Lower bounds from smaller clusters, for a biexciton with hole masses 10 and 3 and electron masses 5 and 1

Four point charges move in continuous three-dimensional space, with H = Σ pᵢ²/2mᵢ + Σᵢ<ⱼ qᵢqⱼ/rᵢⱼ and ħ = 1. Particles 1 to 4 have charges +1, −1, +1, −1 and masses 10, 5, 3, 1. E is the bottom of the spectrum, at zero total momentum. Labels such as 12 name groups of particles. Bound E by splitting H.

Bounds are rounded outwards (lower ones down, upper ones up). Gaps, and percentages of them, come from the printed numbers.

If H is split into pieces, E is at least the sum of their ground energies. An attraction −g/r with kinetic energy νk²/2, where the momentum k is conjugate to the separation, has the ground energy −g²/(2ν). An isolated pair has ν = 1/mᵢ + 1/mⱼ:
attracting pairs | g | ν | energy alone
12 | 1 | 0.3 | −5/3
14 | 1 | 1.1 | −5/11
23 | 1 | 8/15 | −0.9375
34 | 1 | 4/3 | −0.375

Drop the repulsions (13, 24) and divide each particle's kinetic energy equally among its attractions. Rounded down, the pairs get ν₁₂ = 0.15; ν₁₄ = 0.55; ν₂₃ = 4/15; ν₃₄ = 2/3, so E ≥ −½[1/0.15 + 1/0.55 + 1/(4/15) + 1/(2/3)] ≥ −6.8675. Better, particle 1 gives all to 12; 2 gives all to 12; 3 gives all to 23; 4 gives 0.5 to 14 and 0.5 to 34. Then ν₁₂ = 0.3; ν₁₄ = ν₃₄ = 0.5; ν₂₃ = 1/3, and E ≥ −½[1/0.3 + 2 × 1/0.5 + 1/(1/3)] ≥ −5.1667.

At zero total momentum p₁ can be eliminated, and any combination Σcₙpₙ with cⱼ − cᵢ = 1 (and c₁ = 0) is conjugate to the separation of i and j. A semidefinite program picks
k₁₂ = p₂ + 0.55p₃ + 0.34p₄, ν₁₂ = 0.28
k₁₄ = 0.06p₂ + 0.16p₃ + p₄, ν₁₄ = 0.657
k₂₃ = −0.19p₂ + 0.81p₃ + 0.22p₄, ν₂₃ = 0.432
k₃₄ = −0.03p₂ − 0.26p₃ + 0.74p₄, ν₃₄ = 0.7
To three decimals, Σνk² is 0.299p₂² + 0.432p₃² + 1.094p₄² + 0.199p₂·p₃ + 0.202p₂·p₄ + 0.2p₃·p₄, and twice the kinetic energy is 0.3p₂² + 0.433p₃² + 1.1p₄² + 0.2p₂·p₃ + 0.2p₂·p₄ + 0.2p₃·p₄. Unrounded, the latter minus the former is positive semidefinite. So E ≥ −½[1/0.28 + 1/0.657 + 1/0.432 + 1/0.7] ≥ −4.4185.

A triple can also keep part of a repulsion. Each takes a positive part of the kinetic form, which fixes its three ν (rounded here, with their shares of the isolated values; the rest of each is spent in triples that lack that pair). Its energy is at least inf (hφ)/φ for its Hamiltonian h and any φ > 0 (Barta). Here log φ is a polynomial of 255 terms in compactified distances, and Bernstein expansions verify the infimum. With optimized shares:
124: potential −0.43/r₁₂ − 0.78/r₁₄ + 0.73/r₂₄, with ν₁₂ = 0.1296 (43%), ν₁₄ = 0.4199 (38%), ν₂₄ = 0.1911 (16%). Its pair 14 alone would have −0.7245, and the triple is above −0.72964.
123: potential −0.57/r₁₂ − 0.79/r₂₃ + 0.81/r₁₃, with ν₁₂ = 0.1699 (57%), ν₂₃ = 0.3264 (61%), ν₁₃ = 0.0662 (15%). Its pair 12 alone would have −0.9562, and the triple is above −0.96581.
234: potential −0.21/r₂₃ − 0.54/r₃₄ + 0.27/r₂₄, with ν₂₃ = 0.1820 (34%), ν₃₄ = 0.6166 (46%), ν₂₄ = 0.1797 (15%). Its pair 34 alone would have −0.2365, and the triple is above −0.23806.
134: potential −0.22/r₁₄ − 0.46/r₃₄ + 0.19/r₁₃, with ν₁₄ = 0.4683 (43%), ν₃₄ = 0.6126 (46%), ν₁₃ = 0.0113 (2.6%). Its pair 34 alone would have −0.1727, and the triple is above −0.19113.
So E ≥ −0.72964 − 0.96581 − 0.23806 − 0.19113 ≥ −2.1247.

Alternatively, keep all six forces. At each distance R of its nuclei, a hydrogen molecule's electrons lie above the clamped curve W(R), which includes 1/R and is bounded below separately. Let −ε(s) be the resulting lower bound on the nuclear motion sk²/2 + W, so that ε(0) = 1.1746. Let 2 and 4 play the molecule's electrons, with an inverse mass of at least a = 0.2, and keep only the relative motion of 1 and 3, whose inverse masses, rounded down, add up to ν = 0.4333. Scaling gives s = ν/a ≥ 2.1, and E ≥ −ε/a = −1.0118/0.2 ≥ −5.0590. Better, give a share θ of the whole potential to this molecule, with a = 0.2, and the rest to a second, of opposite charges, in which 1 and 3 play the electrons, with inverse mass b = 0.1. What is left lets the nuclei vibrate with s = (0.4333 − 2b)/a ≥ 1.1 and (1.2 − 2a)/b ≥ 8. So E ≥ −1.0118θ²/a − 1.0118(1 − θ)²/b, whose maximum, near θ = 0.667, is at least −3.3727. The value ε = 1.0118 isn't set by the well, but is all that is proved about W beyond R = 170.

From above, the separately calculated fragments 12 + 34 give E ≤ −2.0416, which 200 correlated Gaussians don't improve. Relative to that energy:
pieces | E ≥ | gap | seconds
pairs, equal shares | −6.8675 | 236% | –
pairs, tuned shares | −5.1667 | 153% | –
pairs, mixed momenta | −4.4185 | 116% | 0.03
triples | −2.1247 | 4.1% | 87
one hydrogen molecule | −5.0590 | 148% | –
two hydrogen molecules | −3.3727 | 65% | –
Thus −2.1247 ≤ E ≤ −2.0416, from the row for triples. Triples close 97% of the gap that pairs leave.

The rest is uncertified. The triples' own trial energies add up to −2.1069, so up to about 21% of their gap comes from bounding them, and the rest from the splitting. With the repulsions dropped, the best triples would give about −4.30. The last column is the loss, relative to |E|, of the best splitting without that triple and its copies.
triple | loss without it
124 | 17%
123 | 40%
234 | 5.9%
134 | 4.6%